XY network of six spins with a mode that stretches three bonds

With Pauli matrices X, Y, Z, and no cut-off on the quanta, whose energy is the unit,
H = h + a†a + gV(a + a†), g = 0.3,
h = 0.5(Z₁ + Z₂ + Z₃ + Z₄ + Z₅ + Z₆) + 0.5(X₁X₂ + Y₁Y₂ + X₁X₃ + Y₁Y₃ + X₂X₃ + Y₂Y₃ + X₂X₅ + Y₂Y₅ + X₂X₆ + Y₂Y₆ + X₃X₄ + Y₃Y₄ + X₃X₆ + Y₃Y₆ + X₄X₅ + Y₄Y₅),
V = X₁X₃ + Y₁Y₃ + X₂X₆ + Y₂Y₆ + X₄X₅ + Y₄Y₅.
Enclose the lowest energy E.

Bounds are rounded outwards (lower ones down, upper ones up). Gaps come from the printed numbers.

h has the lowest level −4.243. With |A|² = A†A, dropping |a + gV|² leaves h − 0.09V² ≥ −6.505, where
V² = 6 − 2(Z₁Z₃ + Z₂Z₆ + Z₄Z₅) + 2(X₁X₂X₃X₆ + X₁Y₂X₃Y₆ + Y₁X₂Y₃X₆ + Y₁Y₂Y₃Y₆ + X₁X₃X₄X₅ + X₁X₃Y₄Y₅ + Y₁Y₃X₄X₅ + Y₁Y₃Y₄Y₅ + X₂X₄X₅X₆ + X₂Y₄Y₅X₆ + Y₂X₄X₅Y₆ + Y₂Y₄Y₅Y₆).
The bound ignores the commutators
C = [h, V] = −i(X₁Y₂Z₃ − Y₁X₂Z₃ − Z₁X₂Y₃ + Z₁Y₂X₃ − X₁Z₂Y₆ + Y₁Z₂X₆ + X₁Z₃Y₄ − Y₁Z₃X₄ + X₁Z₃Y₆ − Y₁Z₃X₆ + X₂Y₃Z₆ − Y₂X₃Z₆ − Z₂X₃Y₆ + Z₂Y₃X₆ − X₂Y₄Z₅ + Y₂X₄Z₅ − Z₂X₅Y₆ + Z₂Y₅X₆ − X₃Z₄Y₅ + Y₃Z₄X₅),
D = [V, C] = −4(X₁X₂ + Y₁Y₂ + X₂X₃ + Y₂Y₃ + X₂X₅ + Y₂Y₅ + X₃X₄ + Y₃Y₄ + X₃X₆ + Y₃Y₆) + 4(X₁X₂Z₃Z₆ + X₁Z₂Z₃X₆ + Y₁Y₂Z₃Z₆ + Y₁Z₂Z₃Y₆ + Z₁Z₂X₃X₆ + Z₁Z₂Y₃Y₆ + X₁Z₃Z₄X₅ + Y₁Z₃Z₄Y₅ + Z₂X₄Z₅X₆ + Z₂Y₄Z₅Y₆),
C†C = 20 − 2(Z₁Z₂ + Z₁Z₄ − X₁X₅ − Y₁Y₅ − X₂X₄ − Y₂Y₄ + Z₂Z₄ − X₃X₅ − Y₃Y₅ + Z₃Z₅ + Z₃Z₆ − X₄X₆ − Y₄Y₆ + Z₅Z₆) + 4(X₁X₃ + Y₁Y₃ + X₂X₆ + Y₂Y₆) − 8(Z₁Z₆ + Z₂Z₃) + 2(X₁X₂X₃X₄ + X₁Y₂Y₃X₄ + Y₁X₂X₃Y₄ + Y₁Y₂Y₃Y₄ − X₁X₂Z₃Z₅ − X₁Z₂Z₃X₅ − Y₁Y₂Z₃Z₅ − Y₁Z₂Z₃Y₅ + X₁X₂Y₃Y₆ + Y₁Y₂X₃X₆ − Z₁X₂Z₄X₅ − Z₁Y₂Z₄Y₅ + X₁X₃X₄X₅ + X₁Y₃X₄Y₅ + X₁Z₃X₄Z₅ + Y₁X₃Y₄X₅ + Y₁Y₃Y₄Y₅ + Y₁Z₃Y₄Z₅ + Z₁X₃X₄Z₅ + Z₁Y₃Y₄Z₅ + X₂X₃X₄X₅ + X₂Y₃X₄Y₅ + Y₂X₃Y₄X₅ + Y₂Y₃Y₄Y₅ − Z₂X₃Z₄X₆ − Z₂Y₃Z₄Y₆ − Z₂Z₃X₄X₆ − Z₂Z₃Y₄Y₆ + X₂X₃X₅X₆ + X₂X₃Y₅Y₆ + Y₂Y₃X₅X₆ + Y₂Y₃Y₅Y₆ + X₂X₄X₅X₆ + X₂X₄Y₅Y₆ + X₂Z₄X₅Z₆ + Y₂Y₄X₅X₆ + Y₂Y₄Y₅Y₆ + Y₂Z₄Y₅Z₆ + Z₂Z₄X₅X₆ + Z₂Z₄Y₅Y₆ − X₃X₄Z₅Z₆ − Y₃Y₄Z₅Z₆) + 10(X₁X₂X₃X₆ + Y₁Y₂Y₃Y₆) + 8(X₁Y₂Y₃X₆ + Y₁X₂X₃Y₆ + Z₁Z₂Z₃Z₆) − 4(X₁Z₂X₃Z₆ + Y₁Z₂Y₃Z₆ + Z₁X₂Z₃X₆ + Z₁Y₂Z₃Y₆) − 2(X₁X₂Z₃Y₄Z₅Y₆ − X₁Y₂Z₃X₄Z₅Y₆ − X₁Z₂X₃Z₄Y₅Y₆ + X₁Z₂Y₃Z₄X₅Y₆ + X₁Z₂Z₃Y₄X₅Y₆ − X₁Z₂Z₃Y₄Y₅X₆ − Y₁X₂Z₃Y₄Z₅X₆ + Y₁Y₂Z₃X₄Z₅X₆ + Y₁Z₂X₃Z₄Y₅X₆ − Y₁Z₂Y₃Z₄X₅X₆ − Y₁Z₂Z₃X₄X₅Y₆ + Y₁Z₂Z₃X₄Y₅X₆).

Eigenstates have ⟨[H, Va]⟩ = ⟨(C − V)a − gV²⟩ = 0. Adding cg times this and its adjoint turns the square into |a + g(1 − c)V − gcC|², and leaves h − g²[(1 + c²)V² − c(1 − c)D + c²C†C]. Its lowest level, a lower bound on E for any c, is at least −6.492 at c = 0.02, −6.487 at 0.03, −6.482 at 0.05, −6.491 at 0.1 and −6.533 at 0.15 (near the best of eleven values tried, 20 ms in all). For c = 0.05 the operator is
h − 0.090225V² + 0.004275D − 0.000225C†C.

The adiabatic bound works with the coordinate q = (a + a†)/2 instead. The zero-point energy of an oscillator of frequency κ gives a†a ≥ (1 − κ²)q² − (1 − κ)/2, and what is left can be minimized at each q. The lowest level of h + 0.6qV is concave in q, so it lies above its chords, and its slope is at most 3.6 in size. At q = −2.4, −2, …, 2.4 it is at least −6.677, −5.431, −4.732, −4.291, −4.032, −3.981, −4.244, −4.876, −6.191, −7.578, −8.981, −10.393, −11.812. With κ = 0.1 the worst piece is −3.333 − 3.53q + 0.99q² − 0.45, at q ≈ 1.783, so E ≥ −6.930. A finer and wider grid gives −6.929 at κ = 0.1, and a coherent state at q = 1.8 gives E ≤ −6.445.

Ritz gives −4.747 with 1 quantum, −5.422 with 2, −6.100 with 4, −6.434 with 8 and −6.4527311 with 16. From below, E ≥ x if every 64×64 pivot Fₙ = h + n − x − (n + 1)g²VFₙ₊₁⁻¹V is positive, where a completed square shows Fₙ ≥ n/2 for large n. With that and Ritz at 29 quanta, E is in [−6.4527317, −6.4527316] (0.1 s). Relative to the shift from h's level (≈ 2.21) the gaps are 2.4% (square), 1.3% (commutator) and 22% (adiabatic).

uncertified means | h | V² | D | C†C
lowest level at c = 0 | −3.40 | 34.46 | 8.75 | 22.66
at c = 0.05 | −3.38 | 34.69 | 8.06 | 22.84
Ritz state, with ⟨a†a⟩ ≈ 3.1 | −3.34 | 35.00 | 6.90 | 23.78

As g varies, with the lower bounds on the left:
g | square | commutator (c) | adiabatic (κ) | E | coherent state
0.075 | −4.294 | −4.286 (0.2) | −4.418 (0.82) | [−4.278, −4.277] | −4.266
0.15 | −4.460 | −4.430 (0.15) | −4.682 (0.5) | [−4.400, −4.399] | −4.362
0.225 | −5.168 | −5.145 (0.1) | −5.569 (0.15) | [−5.114, −5.113] | −5.104
0.3 | −6.505 | −6.482 (0.05) | −6.929 (0.1) | [−6.453, −6.452] | −6.445
0.45 | −10.451 | −10.432 (0.03) | −10.902 (0.05) | [−10.411, −10.410] | −10.407
0.6 | −16.064 | −16.051 (0.02) | −16.535 (0) | [−16.036, −16.035] | −16.025